Casimir inequalities for the spin-(½, 2, 2, ½) Heisenberg tetramerized chain

Each cell n ∈ ℤ has spins aₙ, bₙ, cₙ and dₙ of lengths ½, 2, 2 and ½ (ħ = 1), and

H = Σₙ [2 (aₙ·bₙ + bₙ·cₙ + cₙ·dₙ) + dₙ·aₙ₊₁].

Bound the ground-state energy per cell, e, in exact rationals by adding angular momenta.

Bounds and percentage ranges are rounded outwards (lower ends down, upper ends up). The gap and percentages come from the printed bounds.

Averaged over n, let x = ⟨aₙ·bₙ + cₙ·dₙ⟩/2, y = ⟨bₙ·cₙ⟩ and z = ⟨dₙ·aₙ₊₁⟩, so that e = 4x + 2y + z. A block here is two groups of spins, with one coupling inside each and one between them. The pairs in a group of total length A add up to [A(A + 1) − Σs(s + 1)]/2, and groups of lengths A ≥ B have a scalar product in [−B(A + 1), AB]. A block's lowest level, averaged over its images under the lattice's symmetries, is a linear inequality on the means, and a linear program combines these.

Single bonds give x ≥ −3/2, y ≥ −6 and z ≥ −3/4, so e ≥ −6 − 12 − 3/4 = −75/4 = −18.75.

Blocks of three spins:
- b₁·(a₁ + c₁) ≥ −2×(5/2 + 1), so x + y ≥ −7 (the last optimum had −15/2).
- d₁·(c₁ + a₂) ≥ −½×(5/2 + 1), so x + z ≥ −7/4 (was −9/4).
Then e = x + 2(x + y) + (x + z) ≥ −3/2 − 14 − 7/4 = −69/4 = −17.25. An optimal point is x = −3/2, y = −11/2, z = −1/4. Such blocks of four, five or six gain nothing in x, y and z alone.

All two-group blocks of up to six among seven consecutive spins (ordered a₁, b₁, c₁, d₁, a₂, …), with 15 unknowns, stay at −69/4.

From above, take products of blocks in which two groups at full length are coupled to their least total spin. The projection theorem gives the moments, and a bond between blocks has their product. Periods of 1 and 2 cells were searched.
- Single spins, repeated every cell: point a₁, c₁ up and b₁, d₁ down. Then x = −1, y = −4 and z = −1/4, so e ≤ −49/4 = −12.25.
- Pairs, repeated every cell: couple b₁ with c₁ to a singlet, so that ⟨b₁·c₁⟩ = −6; couple d₁ with a₂ to a singlet, so that ⟨d₁·a₂⟩ = −3/4. Then x = 0, y = −6 and z = −3/4, so e ≤ −51/4 = −12.75.
- Up to five spins, repeated every cell: couple a₁ + c₁ (spin 5/2) with b₁ + d₁ (spin 5/2) to a singlet, so that, for example, ⟨a₁·d₁⟩ = −7/20, ⟨b₁·c₁⟩ = −28/5 and ⟨a₁·b₁⟩ = −7/5. Then x = −7/5, y = −28/5 and z = 0, so e ≤ −84/5 = −16.8.

Numerically, locally translation-invariant density matrices on 7 spins certify e ≥ −16.940 (2 s for the best cluster tried), and a matrix-product state of bond dimension 32 certifies e ≤ −16.929 (0.7 s). The gap between the rational bounds −69/4 and −84/5 is 0.450, about 2.7% of |e| ≈ 16.929. By the numerical bounds, the rational lower bound's own error is 68 to 72% of that gap.

The matrix-product state has x = −1.4666, y = −5.5001 and z = −0.0628 (uncertified). Its excess over −69/4 is the sum of each inequality's slack times its multiplier:

inequality | slack | multiplier | product
x ≥ −3/2 | 0.0334 | 1 | 0.0334
x + y ≥ −7 | 0.0333 | 2 | 0.0666
x + z ≥ −7/4 | 0.2206 | 1 | 0.2206

These products, from the rounded means, add up to 0.3206.

With coupling J on the z bonds, e = 4x + 2y + Jz. The inequalities above give:

J | optimal x, y, z | e ≥
0 to 2 | −3/2, −11/2, −1/4 | −17 − (1/4)J
2 to 8 | −1, −6, −3/4 | −16 − (3/4)J